Raising a lower bound with dressed operators: 6 electrons in 6 orbitals of propadienone with its C1–C2 bond stretched to 2.45 Å

Propadienone (C₃H₂O, SMILES C=C=C=O, with its heavy atoms numbered from the left), with its C1–C2 bond stretched from 1.31 to 2.45 Å. Bond lengths in Å: C2–C3 1.27; C1–H6 1.08. We keep 6 electrons in 6 localized RHF/6-31G* orbitals, and freeze the other 22. Filled in the mean field: 1 = σ(C1–C2), 2 = σ(C1–H6), 3 = π(C1–C2–C3). Empty: 4 = π*(C1–C2), 5 = σ*(C1–H6), 6 = σ*(C1–C2).

Let a_p and b_p remove an up and a down electron from orbital p, and E_pq = a_p†a_q + b_p†b_q. Then H = Σ h_pq E_pq + ½ Σ (pq|rs) (E_pq E_rs − δ_qr E_ps) is defined by these rounded integrals, with h_pq = h_qp and (pq|rs) = (qp|rs) = (rs|pq). Any others are set to zero. That can drop small repulsion integrals, apart from their mean field, which we add to h. With that and the rounding, this H is only a model of the active space. Energies are in millihartree.
h11 = −2111, h22 = −2653, h33 = −1887, h44 = −1946, h55 = −1683, h66 = −2112, h12 = −39, h15 = −20, h16 = −147, h25 = −201, h26 = −45, h34 = −155, h56 = −75
(11|11) = 420, (11|22) = 295, (11|33) = 341, (11|44) = 365, (11|55) = 282, (11|66) = 432, (22|22) = 709, (22|33) = 289, (22|44) = 352, (22|55) = 641, (22|66) = 397, (33|33) = 342, (33|44) = 362, (33|55) = 274, (33|66) = 357, (44|44) = 415, (44|55) = 332, (44|66) = 415, (55|55) = 641, (55|66) = 377, (66|66) = 518
(12|12) = 17, (13|13) = 19, (14|14) = 16, (15|15) = 14, (16|16) = 143, (23|23) = 19, (24|24) = 27, (25|25) = 152, (26|26) = 29, (34|34) = 148, (35|35) = 9, (36|36) = 17, (45|45) = 16, (46|46) = 28, (56|56) = 22
(11|12) = 22, (11|15) = −13, (11|16) = −37, (11|25) = 46, (11|26) = 20, (11|34) = −36, (11|56) = 12, (22|12) = −26, (22|15) = 37, (22|16) = 121, (22|25) = 25, (22|26) = −12, (22|34) = 138, (22|56) = −9, (33|12) = 10, (33|15) = −10, (33|16) = −18, (33|25) = 47, (33|26) = 8, (33|34) = −26, (44|12) = 10, (44|15) = −10, (44|25) = 69, (44|26) = 8, (55|12) = −27, (55|15) = 38, (55|16) = 111, (55|25) = −22, (55|26) = −11, (55|34) = 124, (55|56) = −12, (66|12) = 21, (66|15) = −11, (66|16) = 31, (66|25) = 87, (66|26) = 20, (66|34) = 25
(12|25) = 22, (12|26) = 20, (12|56) = 12, (13|23) = 6, (13|24) = 6, (13|45) = 5, (13|46) = 20, (14|24) = 5, (14|36) = 16, (15|16) = 13, (15|25) = −18, (15|26) = 8, (15|34) = 12, (15|56) = 11, (16|25) = 39, (16|26) = 6, (16|34) = 117, (16|56) = −16, (23|24) = 23, (23|35) = 11, (23|45) = 15, (23|46) = 6, (24|35) = 14, (24|36) = 5, (24|45) = 18, (24|46) = 7, (25|26) = 10, (25|34) = 39, (25|56) = −7, (26|56) = 19, (34|56) = −17, (35|45) = 12, (45|46) = 5

E₀ is the lowest energy of this finite-basis H for 6 electrons with total spin 0. ⟨H⟩ is linear in the moments γ_pq = ⟨E_pq⟩ and Γ(pq|rs) = ⟨E_pq E_rs⟩ − δ_qr γ_ps, the spin-free one- and two-electron reduced density matrices (RDMs). As H is real, we can take the state to be real, with γ_pq = γ_qp and Γ(pq|rs) = Γ(rs|pq) = Γ(qp|sr). Minimizing ⟨H⟩ over all values of the moments that meet a chosen set of necessary conditions is a semidefinite program, and gives a lower bound (the variational 2-RDM method, or bootstrap).

Our operators are the excitations E_pq, the triplet excitations M_pq = √6 b_p†a_q, the singlet pairs S_pq = b_q a_p + b_p a_q, the triplet pairs T_pq = √6 a_q a_p, the hole pairs S† and T†, and c_p = √2 a_p and c†. The square roots only clear fractions. Averaging a state over all directions of its spin leaves γ and Γ unchanged, so we always do so, for trial states too. Then γ and Γ determine the averages of our operators' products. Normal ordering gives
⟨E_pq†E_rs⟩ = δ_pr γ_qs + Γ(qp|rs)
⟨M_pq†M_rs⟩ = 3δ_pr γ_qs − Γ(qp|rs) − 2Γ(qs|rp)
⟨S_pq†S_rs⟩ = Γ(pr|qs) + Γ(ps|qr)
⟨T_pq†T_rs⟩ = Γ(pr|qs) − Γ(ps|qr)
For holes, add 2δ_pq w_rs + 2δ_rs w_pq − δ_ps w_rq − δ_rq w_ps to each Γ(pq|rs), where w = δ − γ.

The N-representability conditions that we impose are:
- Sum rules, two for the number of electrons and one for the total spin: Σ γ_pp = 6, Σ_r Γ(pq|rr) = 5γ_pq and Σ_r Γ(pr|rq) = −γ_pq.
- Box bounds: 0 ≤ γ_pp ≤ 2, 0 ≤ Γ(pp|qq) ≤ 4, and any other γ is within ±1 and Γ within ±2.
- ⟨A†A⟩ ≥ 0 for each single operator A above.
- The square O†O has ⟨O†O⟩ ≥ 0 for every real combination O of the operators in a chosen basis, so that their moment matrix ⟨A†B⟩ is positive semidefinite. It has a block for each type of operator, and the constant 1 counts as type E. Complete blocks give the P (S, T), Q (S†, T†) and G (E, M) conditions.

This H is small enough to diagonalize, so we do that first. To make a trial state, we take the main kets of the exact lowest state, and optimize and round their amplitudes. This trial state, which we don't normalize, gives an upper bound. In its kets, pq creates the singlet pair a_p†b_q† + a_q†b_p†, and pp creates a_p†b_p†.
ψ = 100|11 22 33⟩ − 32|11 22 44⟩ − 21|22 33 66⟩ + 11|22 44 66⟩ + 10|13 22 46⟩ − 8|11 33 55⟩ + 4|16 22 33⟩ − 3|11 22 66⟩ + 3|11 44 55⟩ − 3|16 22 34⟩ − 3|22 33 44⟩ − 3|22 33 56⟩ + 2|11 23 45⟩ + 2|22 44 56⟩ + 2|33 55 66⟩ − |11 24 36⟩ + |11 25 44⟩ − |11 33 44⟩ − |11 33 56⟩ − |11 33 66⟩ − |12 33 55⟩ + |12 33 56⟩ + |13 22 45⟩ − |13 46 55⟩ − |16 25 33⟩ + |16 25 44⟩ + |22 34 66⟩ − |23 45 66⟩ − |25 44 66⟩ − |44 55 66⟩
Its energy is U ≈ −8379.710, and its correlation energy, counted from its first ket, is 139. The orbitals hold 1.85, 1.98, 1.76, 0.24, 0.02 and 0.15 electrons. By the gap we mean U minus the lower bound, and by a gain or loss a rise or fall of the lower bound. We also solve with complete blocks beforehand, and use that bound and E₀ to judge our progress and decide when to stop.

We start with the operators that act only within orbitals {1, 2, 5, 6} or {3, 4}:
Complete blocks: c, c†
Block E: all but E13, E14, E23, E24, E31, E32, E35, E36, E41, E42, E45, E46, E53, E54, E63 and E64
Block M: all but M13, M14, M23, M24, M31, M32, M35, M36, M41, M42, M45, M46, M53, M54, M63 and M64
Block S: all but S13, S14, S23, S24, S35, S36, S45 and S46
Block S†: all but S13†, S14†, S23†, S24†, S35†, S36†, S45† and S46†
Block T: T12, T15, T16, T25, T26, T34, T56
Block T†: T12†, T15†, T16†, T25†, T26†, T34†, T56†
The bound is then −8420.3.

The solver's cost grows with the size of the moment matrix, so here we add dressed operators: fixed combinations of up to 6 terms, each of which takes only one row. To find candidates, we take the matrix that each block would have if it were complete, as 1 − θ times its value at the minimizer plus θ times its value in ψ. We search it for small submatrices with a negative eigenvalue, and round the lowest eigenvectors of the most promising. There are three ways to use each: imposing only its own square, adding it to the basis as one operator, so that it can mix with the others in its block, and adding each of its terms separately. Each way includes the one before. At each step we try each candidate as one operator, and keep the one that gains most. Afterwards we compare the three ways for the winner and a random sample of the others. Choices are made before rounding, and ties or very near ties are broken arbitrarily. Gains, losses and computed bounds follow from the rounded gaps, so a very small gain or loss shows as zero. Moments, matrix entries, weights and other diagnostics are each rounded from unrounded values, so they can disagree in the last digits, or show as zero when small. Numbers are computed in floating point unless they are called proved. Proved bounds are rounded outwards, and the windows between them come from the printed numbers, as do percentages. By the minimizer we mean the optimal moments, taken near their analytic centre if they aren't unique.

The dual solution is a certificate: it writes ⟨H⟩ as the bound plus nonnegative terms, such as weighted squares. A term's slack is its value in ψ, so the slacks add up to the gap and show where the bound, or ψ, falls short. In a tight certificate, an operator's square can therefore have a large weight only if the operator nearly annihilates ψ. A certificate's split into squares isn't unique, so squares that we quote in different places can come from different splits. If a square averages to −v at the minimizer, forcing it up to zero should raise the bound by about kv²/2, where k is its stiffness. A new operator often gains more than that, since it allows other squares too. One extra solve gives the stiffness of every square: 1/k = gᵀ(∇²Φ)⁻¹g, where g is the gradient of that average with respect to the independent moments, and Φ = −μ Σ log det is the interior-point solver's barrier, summed over the blocks and scalar inequalities, at the central path's point with μ = gap/200.

Step 1. The gap is 40.6. We try 16 candidates, and show 6.
Slack in each block or other part of the certificate, leaving out any that rounds to zero: single operators 2.1, E 14.5, M 17.3, S 1.4, S† 3.0, T 1.2, T† 1.1.
Terms with most slack, taking at most one from each block: the square of E16 − 0.97 E11 + 0.97 E34 + 3.56 + … with weight 105 has 10; the square of M16 + 0.87 M25 − 0.56 M66 − 0.52 M44 + … with weight 29 has 10.
The minimizer has Γ(13|46) = −0.55 (−0.20 in ψ; coefficient 40 in ⟨H⟩, counting every term with this moment) and Γ(16|43) = 0.28 (0.14 in ψ; coefficient 234 in ⟨H⟩). For A = T46, B = T36 and C = T14,
⟨A†A⟩ = Γ(44|66) − Γ(46|64) = 0.004
⟨A†B⟩ = Γ(34|66) − Γ(36|64) = −0.096, ⟨B†B⟩ = Γ(33|66) − Γ(36|63) = 0.75
⟨A†C⟩ = Γ(14|46) − Γ(16|44) = 0.027, ⟨B†C⟩ = Γ(13|46) − Γ(16|43) = −0.83, ⟨C†C⟩ = Γ(11|44) − Γ(14|41) = 0.97
So O = A + 0.7B + 0.5C has ⟨O†O⟩ = −0.074, against 0.12 in ψ.
θ | O | ⟨O†O⟩ | in ψ | k | kv²/2 | gain from its square | as one operator | as separate terms
0.7 | E13 + E46 + 0.9 E31 + 0.8 E64 | −1.0 | 0.03 | 4.3 | 2.2 | 2.3 | 2.3 | 16.1
0 | E13 + 0.9 E64 | −0.48 | 0.015 | 81 | 9.3 | 16.1 | 16.1 | 16.1
0.7 | M14 + M36 − 0.2 M41 − 0.2 M63 | −1.1 | 0.09 | 4.7 | 2.8 | 3.0 | 3.0 | 5.8
0.7 | S46 + 0.3 S13 | −0.48 | 0.013 | 170 | 20 | 14.7 | 14.7 | 15.2
0 | T46 + 0.6 T35 + 0.6 T36 + 0.5 T14 + 0.2 T24 | −0.12 | 0.15 | 17 | 0.1 | 0.2 | 0.2 | 0.3
0 | T46 + 0.7 T36 + 0.5 T14 | −0.074 | 0.12 | 37 | 0.1 | 0.2 | 0.2 | 0.2
We keep E13 + 0.9 E64. To see why E13 and E64 go together, note that E13|13 22 46⟩ = 2 E64|11 22 44⟩ and E13|16 22 34⟩ = −E64|11 22 44⟩. In ψ, |13 22 46⟩, |16 22 34⟩ and |11 22 44⟩ have amplitudes 10, −3 and −32, so they cancel in E13 + 0.72 E64. Its square averages to 0.012 in ψ, against 0.17 for E13 alone.

Step 2. The gap is 24.49. We try 20 candidates, and show 5.
The minimizer has Γ(11|33) = 3.13 (3.32 in ψ) and Γ(13|31) = −1.49 (−1.59 in ψ; coefficient 19 in ⟨H⟩). For A = T13† and B = T46†,
⟨A†A⟩ = 6 − 3γ11 − 3γ33 + Γ(11|33) − Γ(13|31) = 0
⟨A†B⟩ = Γ(14|36) − Γ(16|34) = 0.39, ⟨B†B⟩ = 6 − 3γ44 − 3γ66 + Γ(44|66) − Γ(46|64) = 4.61
So O = A − 0.1B has ⟨O†O⟩ = −0.032, against 0.088 in ψ.
θ | O | ⟨O†O⟩ | in ψ | k | kv²/2 | gain from its square | as one operator | as separate terms
0 | S46 + 0.4 S13 + 0.3 S45 + 0.1 S23 | −0.28 | 0.058 | 38 | 1.5 | 2.62 | 2.62 | 3.63
0.7 | S46 + 0.3 S13 + 0.2 S45 | −0.22 | 0.013 | 59 | 1.4 | 2.63 | 2.63 | 2.78
0.7 | S13† + 0.3 S46† | −0.13 | 0.014 | 84 | 0.71 | 2.27 | 2.27 | 2.27
0.7 | S13† + 0.5 S23† + 0.3 S46† + 0.1 S45† | −0.23 | 0.017 | 52 | 1.4 | 2.65 | 2.65 | 3.25
0 | T13† − 0.1 T46† | −0.032 | 0.088 | 750 | 0.38 | 0.56 | 0.56 | 0.72
We keep S13† + 0.5 S23† + 0.3 S46† + 0.1 S45†. Note that S13†|13 22 46⟩ = −2 S46†|11 22 33⟩ and S13†|16 22 34⟩ = S46†|11 22 33⟩. In ψ, |13 22 46⟩, |16 22 34⟩ and |11 22 33⟩ have amplitudes 10, −3 and 100, so they cancel in S13† + 0.23 S46†. Its square averages to 0.0084 in ψ, against 0.11 for S13† alone.

Step 3. The gap is 21.84. We try 20 candidates, and show 5.
Slack by part: single operators 1.7, E 10.0, M 4.3, S 1.4, S† 3.7, T 0.5, T† 0.2.
The minimizer has Γ(11|44) = 0.499 (0.38 in ψ), Γ(16|34) = −0.44 (−0.29 in ψ; coefficient 234 in ⟨H⟩), γ33 = 1.73, γ44 = 0.276, Γ(14|36) = −0.09, Γ(14|41) = −0.276, Γ(33|66) = 0.30 and Γ(36|63) = −0.18. For O = M14 − 0.2 M63,
⟨O†O⟩ = [3γ44 − 2Γ(11|44) − Γ(14|41)] + 0.04[3γ33 − 2Γ(33|66) − Γ(36|63)] + 0.4[Γ(14|36) + 2Γ(16|34)] = 0.106 + 0.191 − 0.388 = −0.091, against 0.071 in ψ.
θ | O | ⟨O†O⟩ | in ψ | k | kv²/2 | gain from its square | as one operator | as separate terms
0 | E24 + 0.9 E13 + 0.8 E46 + 0.7 E64 + 0.6 E31 + 0.6 E45 | −0.39 | 0.036 | 14 | 1.1 | 1.23 | 1.27 | 1.88
0 | E24 + 0.9 E13 + 0.7 E64 | −0.14 | 0.014 | 40 | 0.39 | 0.42 | 0.59 | 0.61
0 | M14 − 0.2 M63 | −0.091 | 0.071 | 130 | 0.54 | 0.47 | 0.47 | 0.47
0 | M14 − 0.6 M24 − 0.3 M35 + 0.2 M46 − 0.2 M63 | −0.33 | 0.086 | 28 | 1.5 | 1.18 | 1.18 | 1.22
0.7 | T23† − 0.8 T13† − 0.1 T14† − 0.1 T36† + 0.06 T46† | −0.13 | 0.052 | 51 | 0.43 | 0.43 | 0.43 | 0.73
We keep E24 + 0.9 E13 + 0.8 E46 + 0.7 E64 + 0.6 E31 + 0.6 E45. Note that E46|13 22 46⟩ = 2 E31|11 22 44⟩ and E46|16 22 34⟩ = −E31|11 22 44⟩. In ψ, |13 22 46⟩, |16 22 34⟩ and |11 22 44⟩ have amplitudes 10, −3 and −32, so they cancel in E46 + 0.72 E31. Its square averages to 0.010 in ψ, against 0.17 for E46 alone.

Step 4. The gap is 20.57. We try 22 candidates, and show 5.
Terms with most slack: the square of E16 + 0.87 E34 − 0.86 E11 + 3.11 + … with weight 119 has 6; the square of M25 − 0.47 M44 − 0.44 M66 − 0.4 M33 + … with weight 118 has 2.4; the square of E14 with weight 46 has 1.5.
The minimizer has Γ(23|45) = −0.096 (−0.04 in ψ; coefficient 30 in ⟨H⟩), γ33 = 1.747 (1.761 in ψ), γ44 = 0.26, Γ(14|32) = −0.016, Γ(14|41) = −0.26, Γ(14|45) = 0.00, Γ(23|32) = −1.747 and Γ(45|54) = −0.02. For O = E23 + 0.4 E14 + 0.4 E54,
⟨O†O⟩ = [γ33 + Γ(23|32)] + 0.16[γ44 + Γ(14|41)] + 0.16[γ44 + Γ(45|54)] + 0.8Γ(14|32) + 0.8Γ(23|45) + 0.32Γ(14|45) = 0.000 + 0.000 + 0.038 − 0.013 − 0.077 + 0.000 = −0.052, against 0.030 in ψ.
θ | O | ⟨O†O⟩ | in ψ | k | kv²/2 | gain from its square | as one operator | as separate terms
0 | E23 + 0.4 E14 + 0.4 E54 | −0.052 | 0.030 | 340 | 0.46 | 0.47 | 0.93 | 1.07
0.7 | E23 + 0.7 E13 + 0.6 E64 + 0.3 E54 | −0.11 | 0.014 | 88 | 0.53 | 0.74 | 0.85 | 0.87
0 | S13† + 0.3 S46† | −0.039 | 0.014 | 460 | 0.35 | 0.28 | 0.30 | 0.33
0 | T46 − 0.5 T45 + 0.4 T36 + 0.2 T14 − 0.07 T13 | −0.025 | 0.085 | 38 | 0.01 | 0.02 | 0.02 | 0.02
0 | T13† − 0.7 T23† | −0.085 | 0.076 | 68 | 0.25 | 0.23 | 0.23 | 0.23
We keep E23 + 0.4 E14 + 0.4 E54. Since E14 puts an electron into the nearly full σ(C1–C2), it nearly annihilates ψ, and its square averages to only 0.032 there.

Step 5. The gap is 19.64. We try 20 candidates, and show 5.
The minimizer has Γ(11|44) = 0.49 (0.38 in ψ) and Γ(12|44) = −0.07 (0.00 in ψ; coefficient 20 in ⟨H⟩). For A = M14, B = M24 and C = M63,
⟨A†A⟩ = 3γ44 − 2Γ(11|44) − Γ(14|41) = 0.06
⟨A†B⟩ = −2Γ(12|44) − Γ(14|42) = 0.12, ⟨B†B⟩ = 3γ44 − 2Γ(22|44) − Γ(24|42) = 0.04
⟨A†C⟩ = −Γ(14|36) − 2Γ(16|34) = 0.87, ⟨B†C⟩ = −Γ(24|36) − 2Γ(26|34) = −0.05, ⟨C†C⟩ = 3γ33 − 2Γ(33|66) − Γ(36|63) = 4.81
So O = A − 0.6B − 0.2C has ⟨O†O⟩ = −0.24, against 0.073 in ψ.
θ | O | ⟨O†O⟩ | in ψ | k | kv²/2 | gain from its square | as one operator | as separate terms
0.7 | E46 + 0.8 E31 − 0.6 E13 + 0.6 E35 − 0.5 E45 − 0.5 E64 | −0.18 | 0.010 | 27 | 0.44 | 0.47 | 0.64 | 0.80
0 | M14 − 0.6 M24 − 0.2 M63 | −0.24 | 0.073 | 33 | 1.0 | 0.49 | 0.49 | 0.50
0.7 | M14 − 0.9 M24 − 0.15 M63 | −0.30 | 0.059 | 21 | 0.95 | 0.48 | 0.48 | 0.50
0 | S46 + 0.3 S13 | −0.10 | 0.013 | 120 | 0.60 | 0.64 | 0.64 | 0.72
0.7 | S46 + 0.2 S13 | −0.093 | 0.010 | 140 | 0.61 | 0.62 | 0.62 | 0.72
We keep S46 + 0.3 S13. Note that S46|13 22 46⟩ = −2 S13|11 22 33⟩ and S46|16 22 34⟩ = S13|11 22 33⟩. In ψ, |13 22 46⟩, |16 22 34⟩ and |11 22 33⟩ have amplitudes 10, −3 and 100, so they cancel in S46 + 0.23 S13. Its square averages to 0.0072 in ψ, against 0.11 for S46 alone.

Step 6. The gap is 19.00. We try 20 candidates, and show 5.
The minimizer has Γ(22|33) = 3.45 (3.49 in ψ) and γ12 = −0.012 (−0.003 in ψ; coefficient −78 in ⟨H⟩). For A = T23†, B = T13† and C = T46†,
⟨A†A⟩ = 6 − 3γ22 − 3γ33 + Γ(22|33) − Γ(23|32) = 0
⟨A†B⟩ = −3γ12 + Γ(12|33) − Γ(13|32) = 0.013, ⟨B†B⟩ = 6 − 3γ11 − 3γ33 + Γ(11|33) − Γ(13|31) = 0.065
⟨A†C⟩ = Γ(24|36) − Γ(26|34) = −0.17, ⟨B†C⟩ = Γ(14|36) − Γ(16|34) = 0.47, ⟨C†C⟩ = 6 − 3γ44 − 3γ66 + Γ(44|66) − Γ(46|64) = 4.84
So O = A − 0.7B + 0.1C has ⟨O†O⟩ = −0.038, against 0.060 in ψ.
θ | O | ⟨O†O⟩ | in ψ | k | kv²/2 | gain from its square | as one operator | as separate terms
0 | E14 + E36 | −0.074 | 0.077 | 71 | 0.19 | 0.76 | 1.03 | 1.10
0.7 | E45 − 0.9 E46 + 0.8 E13 − 0.7 E31 + 0.7 E64 + 0.2 E32 | −0.16 | 0.019 | 24 | 0.31 | 0.40 | 0.47 | 0.92
0 | M35 − 0.9 M14 + 0.4 M36 − 0.2 M13 + 0.2 M63 | −0.16 | 0.13 | 16 | 0.20 | 0.20 | 0.20 | 0.27
0.7 | S23† − 0.5 S13† + 0.2 S24† + 0.1 S14† − 0.1 S46† + 0.05 S45† | −0.026 | 0.0061 | 280 | 0.09 | 0.15 | 0.17 | 0.34
0 | T23† − 0.7 T13† + 0.1 T46† | −0.038 | 0.060 | 61 | 0.04 | 0.06 | 0.06 | 0.07
We keep E14 + E36. Since E36 takes an electron from the nearly empty σ*(C1–C2), it nearly annihilates ψ, and its square averages to only 0.032 there.

Step 7. The gap is 17.97. We try 21 candidates, and show 4.
The minimizer has Γ(22|33) = 3.43 (3.49 in ψ) and Γ(24|35) = −0.13 (−0.03 in ψ; coefficient 28 in ⟨H⟩). For A = S23†, B = S14† and C = S45†,
⟨A†A⟩ = 2 − γ22 − γ33 + Γ(22|33) + Γ(23|32) = 0.011
⟨A†B⟩ = Γ(12|43) + Γ(13|42) = −0.028, ⟨B†B⟩ = 2 − γ11 − γ44 + Γ(11|44) + Γ(14|41) = 0.09
⟨A†C⟩ = Γ(24|35) + Γ(25|34) = −0.19, ⟨B†C⟩ = −γ15 + Γ(14|45) + Γ(15|44) = −0.02, ⟨C†C⟩ = 2 − γ44 − γ55 + Γ(44|55) + Γ(45|54) = 1.72
So O = A + 0.3B + 0.1C has ⟨O†O⟩ = −0.020, against 0.016 in ψ.
θ | O | ⟨O†O⟩ | in ψ | k | kv²/2 | gain from its square | as one operator | as separate terms
0 | E35 + 0.6 E24 + 0.6 E46 + 0.5 E31 + 0.1 E42 | −0.092 | 0.017 | 64 | 0.27 | 0.31 | 0.36 | 0.92
0.7 | E35 + 0.6 E46 + 0.5 E31 | −0.051 | 0.0067 | 73 | 0.09 | 0.11 | 0.13 | 0.31
0.7 | M35 − 0.5 M14 + 0.4 M24 + 0.1 M63 + 0.04 M32 − 0.04 M42 | −0.089 | 0.028 | 52 | 0.21 | 0.18 | 0.18 | 0.19
0 | S23† + 0.3 S14† + 0.1 S45† | −0.020 | 0.016 | 360 | 0.07 | 0.07 | 0.12 | 0.16
We keep E35 + 0.6 E24 + 0.6 E46 + 0.5 E31 + 0.1 E42.

Step 8. The gap is 17.61. We try 19 candidates, and show 4.
θ | O | ⟨O†O⟩ | in ψ | k | kv²/2 | gain from its square | as one operator | as separate terms
0 | E24 + 0.9 E14 + 0.9 E36 + 0.3 E13 + 0.1 E42 + 0.1 E63 | −0.077 | 0.075 | 58 | 0.17 | 0.32 | 0.42 | 0.83
0.7 | E24 + 0.4 E46 + 0.3 E31 + 0.04 E53 + 0.03 E63 | −0.019 | 0.0053 | 570 | 0.10 | 0.16 | 0.26 | 0.92
0 | E24 + 0.9 E36 + 0.8 E14 + 0.1 E42 + 0.1 E63 | −0.056 | 0.055 | 81 | 0.13 | 0.27 | 0.34 | 0.69
0.7 | S45 − 0.1 S36 − 0.1 S46 + 0.06 S23 | −0.020 | 0.0038 | 1100 | 0.22 | 0.18 | 0.19 | 0.32
We keep E24 + 0.9 E14 + 0.9 E36 + 0.3 E13 + 0.1 E42 + 0.1 E63. Note that E14|13 22 46⟩ = −E63|11 22 33⟩ and E14|16 22 34⟩ = −E63|11 22 33⟩. In ψ, |13 22 46⟩, |16 22 34⟩ and |11 22 33⟩ have amplitudes 10, −3 and 100, so they cancel in E14 + 0.07 E63. Its square averages to 0.022 in ψ, against 0.032 for E14 alone.

With 8 dressed operators, the bound is −8396.90 and the gap is 17.19. We stop here, because the gap meets our target of 17.23. We did try 16 more candidates, which would have gained up to 0.39, but we leave them out. The operators' squares alone would leave a gap of 18.80, and their separate terms (19 operators) would leave 16.24.
For comparison, a greedy search with up to 8 plain operators, which also adds many operators at once and prunes them, picks these, with the gap after each: E13 and E64 → 24.48; S13 and S46 → 21.78; E23 → 21.22; E54 → 20.70; S23 and S45 → 19.85.

Completing every block, which gives all of P, Q and G, would leave a gap of 15.06. Adding the T1 and T2 conditions as well, ⟨O†O + OO†⟩ ≥ 0 for every cubic O, would leave 4.84.

The sum-of-squares certificate for the conditions that we chose, rounded to rational numbers and verified in exact arithmetic, proves E₀ ≥ −8396.90. These are some of its main squares:
weight | operator | slack
267 | E25 − 0.17 E15 + 0.16 E16 + 0.28 + … | 1.0
225 | E11 + 0.88 E33 + 0.86 E66 − 3.71 + … | 2.5
116 | M25 − 0.39 M44 − 0.37 M33 − 0.36 M66 + … | 1.5
81 | E16 + 0.48 E21 + 0.44 E34 + 0.34 E43 + … | 1.9
45 | E34 + 0.35 E26 + 0.3 E43 + 0.41 + … | 1.5
26 | E33 + 0.97 E44 − 0.47 E65 − 1.97 + … | 0.3

With the trial state, we have proved −8396.90 ≤ E₀ ≤ −8379.71, a window of 17.19, or 12% of ψ's correlation energy. Our earlier diagonalization gave E₀ ≈ −8381.78, so the lower bound is off by 15.12 and the upper by 2.07.